100 bosons on Haldane's sphere at 2l = 17 with V₀ and V₂ repulsion

N = 100 bosons share the 18 orbitals of one Landau level on a sphere, a finite shell with l = 17/2. That is one flux quantum below the value 2l = (1/5) N − 2 of the Read–Rezayi ν = 5 state. With n_m the number of pairs of angular momentum 2l − m (m even), and Haldane's pseudopotentials V_m as coefficients,
H = n₀ + 0.5 n₂.
Bound the ground-state energy E.

Bounds are rounded outwards (lower ones down, upper ones up), and the certificate's constant down. Gaps come from the printed numbers.

The 9 numbers n_m ≥ 0 sum to 4950. Spread evenly over the pair states they give 1461.84, the mean energy of all 1.2×10²⁰ states. The occupations 21 0 0 0 0 0 0 0 0 60 0 0 0 0 0 0 0 19 of the L_z orbitals give E ≤ 1088.26. An unrestricted condensate (0.2 s) gives E ≤ 1100.72. Gaps to the best upper bound are given as shares of the 373.58 gained below that mean.

Minimizing ⟨H⟩ over mean n_m, under conditions that every state obeys, bounds E from below. The rank-k density multipole has the square G_k = 100 + 2 Σ R_k(m) n_m ≥ 0, where the 6j symbol in R_k(m) = 18(−1)^m{17/2 17/2 17−m; 17/2 17/2 k} makes it a polynomial in x = (17 − m)(18 − m)/161.5 − 1: R₁ = x, R₂ = (969 x² + 6 x − 323)/640.
The G_k with k ≤ 1 leave the bound at the trivial 0.
With G₁ and G₂ alone, the minimum 659.87 has n₀ ≈ 659.88, n₄ ≈ 3226.93 and n₁₆ ≈ 1063.19, where R₂ ≈ 0.716, −0.479, 0.963 and G₁ = G₂ = 0. Dually, with rounded multipliers, every V_m ≥ 0.1438 + 0.5912 R₁ + 0.4570 R₂, and Σ R_k n_m ≥ −50, so E ≥ 4950·0.1438 − 50·1.0482 ≥ 659.40.
With G₁, …, G₃ alone, the minimum 865.54 has n₀ ≈ 865.54, n₄ ≈ 2569.90, n₁₀ ≈ 512.89 and n₁₂ ≈ 1001.67, where R₃ ≈ 0.511, −0.205, 0.296, −0.117 and G₁ = G₂ = G₃ = 0. Dually, again with rounded multipliers, every V_m ≥ 0.1857 + 0.4591 R₁ + 0.4278 R₂ + 0.1903 R₃, so E ≥ 4950·0.1857 − 50·1.0772 ≥ 865.35.
With G₁, …, G₆ alone, the minimum 874.87 has n₀ ≈ 874.87, n₄ ≈ 2513.14, n₁₀ ≈ 1061.51, n₁₂ ≈ 207.22 and n₁₆ ≈ 293.26, where R₆ ≈ 0.092, −0.137, 0.079, −0.417, 0.740 and G₁ = G₂ = G₃ = G₆ = 0.
With G₁, …, G₈ alone, the minimum 999.03 has n₀ ≈ 877.90, n₂ ≈ 242.29, n₄ ≈ 1493.69, n₆ ≈ 1143.87, n₈ ≈ 368.09, n₁₂ ≈ 66.06, n₁₄ ≈ 509.75 and n₁₆ ≈ 248.36, where R₈ ≈ 0.016, 0.319, −0.103, 0.174, −0.300, −0.002, −0.416, 0.554 and G₁ = G₂ = G₃ = G₅ = G₆ = G₇ = G₈ = 0.
Each row gives the bound, and the multipole that its minimum violates most, both from unrounded n_m.
conditions | E ≥ | gap | worst multipole | time
G_k, k ≤ 1 | 0.00 | 291% | G₂ = −4541 | <1 ms
G_k, k ≤ 2 | 659.87 | 115% | G₇ = −3362 | <1 ms
G_k, k ≤ 3 | 865.54 | 60% | G₇ = −1335 | <1 ms
G_k, k ≤ 4 | 865.54 | 60% | G₇ = −1335 | <1 ms
G_k, k ≤ 5 | 865.54 | 60% | G₇ = −1335 | <1 ms
G_k, k ≤ 6 | 874.87 | 57% | G₇ = −2449 | <1 ms
G_k, k ≤ 8 | 999.03 | 24% | all ≥ 0 | 1 ms

A rounded certificate for the full linear program subtracts
0.237 G₁ + 0.185 G₂ + 0.056 G₃ + 0.033 G₅ + 0.091 G₆ + 0.094 G₇ + 0.037 G₈
from H, leaving the constant −73.300000 and pair energies ≥ 0.216104. So E ≥ 4950·0.216104 − 73.300000 ≥ 996.41. The best trial state's excess of 91.85 over that sits, by unrounded values, in G₈ (21%), G₁ (17%), G₇ (17%), G₂ (15%), G₆ (13%) and G₃ (7%), with the other 10% in smaller terms. The unrounded certificate, which isn't printed, proves the stronger 999.03.

In all, 999.03 ≤ E ≤ 1088.26, with the lower bound from the unrounded certificate.

The mean n_m at each optimum, and the structure factor from all the unrounded n_m (uncertified):
m | x | spread evenly | linear program | best trial
0 | 0.89 | 1013.16 | 877.90 | 859.83
2 | 0.49 | 897.37 | 242.29 | 456.84
4 | 0.13 | 781.58 | 1493.69 | 1236.37
6 | −0.18 | 665.79 | 1143.87 | 1150.24
8 | −0.44 | 550.00 | 368.09 | 301.39
10 | −0.65 | 434.21 | 0 | 165.46
12 | −0.81 | 318.42 | 66.06 | 222.74
14 | −0.93 | 202.63 | 509.75 | 290.18
16 | −0.99 | 86.84 | 248.36 | 266.96
G_k/100 for k = 1, …, 12, linear program: 0, 0, 0, 27.18, 0, 0, 0, 0, 6.59, 6.16, 11.72, 11.32.
Best trial: 0.66, 0.72, 1.21, 21.00, 1.23, 1.27, 1.62, 5.30, 3.08, 6.51, 9.66, 11.36.

Adding ⟨H⟩ ≤ 1088.26 and extremizing each quantity proves that every ground state has 654.55 ≤ ⟨n₀⟩ ≤ 1088.26, ⟨n₂⟩ ≤ 867.41, ⟨G₄⟩ ≤ 2885.46 and G₁ ≤ 365.5. As L(L + 1) = 80.75 G₁, its angular momentum is L ≤ 171, out of a possible 850.